Handy–Bessis bounds for the well x⁴ + 2x²

A particle on the whole line has H = ½p² + V, with V = x⁴ + 2x² and ħ = m = 1. Bound the lowest level, E₀.

Bounds, including derived ones, are rounded outwards (lower ones down, upper ones up). Widths come from the printed numbers.

The lowest state has no node, so μₜ = ∫xᵗψ dx are the moments of a positive measure. For a test function h, (H − E)h = R with
  R = −0.5h″ + (x⁴ + 2x² − E)h.
At E = E₀, ∫Rψ dx = 0. Taking h = xᵗ for even t gives
  μₜ₊₄ + 2μₜ₊₂ − Eμₜ − 0.5t(t − 1)μₜ₋₂ = 0
With μ₀ = 1, in terms of E and μ₂,
  μ₄ = E − 2μ₂
  μ₆ = 1 − 2E + 4μ₂ + Eμ₂
  μ₈ = −2 + 4E + E² − 2μ₂ − 4Eμ₂
  μ₁₀ = 4 + 8E − 4E² − 26μ₂ + 12Eμ₂ + E²μ₂
  μ₁₂ = 20 − 74E + 12E² + E³ + 164μ₂ + 2Eμ₂ − 6E²μ₂

Their Hankel matrix must be positive. For instance,
  μ₄ − μ₂² = E − 2μ₂ − μ₂² ≥ 0
  μ₂μ₆ − μ₄² = −E² + μ₂ + 2Eμ₂ + Eμ₂² ≥ 0
Where that fails, some h has R > 0, which the integral above forbids at E₀. At E = 0.7,
  h = x⁴ − 3x² + 4
  h″ = 12x² − 6
  R = x⁸ − x⁶ − 2.7x⁴ + 4.1x² + 0.2
R is positive, with minimum 0.20 at x = 0. As h > 0 too, the local energy E + R/h exceeds E, and E₀ > 0.7 (Barta).
At E = 1.3,
  h = x⁶ − 6x⁴ + 14x² − 11.3
  h″ = 30x⁴ − 72x² + 28
  R = x¹⁰ − 4x⁸ + 0.7x⁶ + 9.5x⁴ − 4.8x² + 0.69
R is positive, with minimum 0.079 at x ≈ ±0.509. Here h changes sign at x ≈ ±1.29. Kept only where h < 0, so that hR < 0, the test function is a trial state of energy below E, so E₀ < 1.3.
The table has the best bounds found as more moments are used, each with an exactly checked h. Diagonalization guides the search for E. The interval's width is relative to the first excitation energy, E₁ − E₀ ≈ 2.50.

moments up to | largest parity block | E₀ | width | seconds
x⁴ | 2 | ≥ −0.1 | — | 0.02
x⁶ | 2 | ≥ −0.1 | — | 0.02
x⁸ | 3 | ≥ 0.82 | — | 0.02
x¹⁰ | 3 | [0.82, 1.28] | 0.18 | 0.02
x¹² | 4 | [1.127, 1.28] | 0.061 | 0.03
x¹⁴ | 4 | [1.127, 1.1459] | 0.0076 | 0.03
x¹⁶ | 5 | [1.1371, 1.1453] | 0.0033 | 0.04
x²⁰ | 6 | [1.1405, 1.14227] | 7.1×10⁻⁴ | 0.03
x²⁴ | 7 | [1.141852, 1.141914] | 2.5×10⁻⁵ | 0.04
x²⁸ | 8 | [1.1418978, 1.141912] | 5.7×10⁻⁶ | 0.05
x³² | 9 | [1.14190172, 1.1419029] | 4.7×10⁻⁷ | 0.06
x⁴⁰ | 11 | [1.14190182, 1.14190185] | 1.2×10⁻⁸ | 0.1

Any positive factor may multiply both the measure and the test function, which changes the recursion. With moments up to x¹², and factors scaled to the diagonalized state's size:

factor | E₀ | width
exp(−0.5x²) | [1.125, 1.148] | 0.0092
exp(−1.3x²) | [1.14169, 1.1449] | 0.0013
exp(−3x²) | [−9.5, 1.191] | 4.3

With the factor exp(−1.3x²),
  R = −0.5h″ + 2.6xh′ + (x⁴ − 1.38x² + 1.3 − E)h
  μₜ₊₄ − 1.38μₜ₊₂ + [1.3(2t + 1) − E]μₜ − 0.5t(t − 1)μₜ₋₂ = 0
At E = 1.13,
  h = x⁶ − 10x⁴ + 18x² + 107
  h′ = 6x⁵ − 40x³ + 36x
  h″ = 30x⁴ − 120x² + 36
  R = x¹⁰ − 11.38x⁸ + 47.57x⁶ − 38.54x⁴ + 9x² + 0.19
R is positive, with minimum 0.19 at x = 0. Also h > 0, so E₀ > 1.13.
At E = 1.147,
  h = x⁴ − 1.6x² − 10.2
  h′ = 4x³ − 3.2x
  h″ = 12x² − 3.2
  R = x⁸ − 2.98x⁶ + 2.561x⁴ − 0.4888x² + 0.0394
R is positive, with minimum 0.013 at x ≈ ±0.345. Here h changes sign at x ≈ ±2.02, so E₀ < 1.147.

moments up to | E₀ with this factor | width | seconds
x⁴ | ≥ 0.82 | — | 0.01
x⁶ | [1.07, 1.48] | 0.16 | 0.02
x⁸ | [1.07, 1.1457] | 0.030 | 0.02
x¹⁰ | [1.133, 1.1449] | 0.0048 | 0.03
x¹² | [1.14169, 1.1449] | 0.0013 | 0.03
x¹⁴ | [1.14169, 1.14204] | 1.4×10⁻⁴ | 0.03
x¹⁶ | [1.14181, 1.141921] | 4.4×10⁻⁵ | 0.03
x²⁰ | [1.1419009, 1.1419040] | 1.2×10⁻⁶ | 0.04
x²⁴ | [1.14190181, 1.14190194] | 5.2×10⁻⁸ | 0.04

Together, these bounds put E₀ in [1.14190182, 1.14190185].

Perturbation theory about the oscillator 3.38x², whose lowest state is exp(−1.3x²), multiplies that state by 1 + h₁ + h₂ + …, with
  h₁ = (522x² − 325x⁴)/3380
  h₂ = (3460770x² + 6541626x⁴ − 9007700x⁶ + 4119375x⁸)/891103200
Its partial sums, of the terms as rounded, compare with the best bounds on E₀ as follows.

order | energy term | sum | (sum − nearer bound)/(E₁ − E₀)
0 and 1 | 968/845 ≈ 1.145562 | 1.145562 | 0.0015
2 | ≈ −0.003884 | 1.141678 | −9.0×10⁻⁵
3 | ≈ 0.000380 | 1.142058 | 6.2×10⁻⁵
4 | ≈ −0.000270 | 1.141788 | −4.6×10⁻⁵
5 | ≈ 0.000214 | 1.142002 | 4.0×10⁻⁵
6 | ≈ −0.000205 | 1.141797 | −4.2×10⁻⁵

Let E* be the lowest level for odd states. With test functions x exp(−1.3x²) h,
  R = −0.5h″ + (2.6x − x⁻¹)h′ + (x⁴ − 1.38x² + 3.9 − E)h
  μₜ₊₄ − 1.38μₜ₊₂ + [1.3(2t + 3) − E]μₜ − 0.5t(t + 1)μₜ₋₂ = 0
  μ₄ = −3.9 + E + 1.38μ₂
  μ₆ = (−5955 + 3450E − 17989μ₂ + 2500Eμ₂)/2500
  μ₈ = (6560355 − 2036950E + 125000E² − 2457991μ₂ + 345000Eμ₂)/125000
At E = 3.61,
  h = x⁶ − 10x⁴ + 10x² + 105
  h′ = 6x⁵ − 40x³ + 20x
  h″ = 30x⁴ − 120x² + 20
  R = x¹⁰ − 11.38x⁸ + 39.69x⁶ − 36.7x⁴ + 10x² + 0.45
R is positive, with minimum 0.41 at x ≈ ±0.784. Also h > 0, so E* > 3.61.
At E = 3.67,
  h = x⁴ − 0.8x² − 10
  h′ = 4x³ − 1.6x
  h″ = 12x² − 1.6
  R = x⁸ − 2.18x⁶ + 1.734x⁴ − 0.544x² + 0.1
R is positive, with minimum 0.042 at x ≈ ±0.527. Here h changes sign at x ≈ ±1.89, so E* < 3.67.
Moments up to x²⁴ put E* in [3.63948199, 3.6394831], and E* − E₀ in [2.49758014, 2.49758128].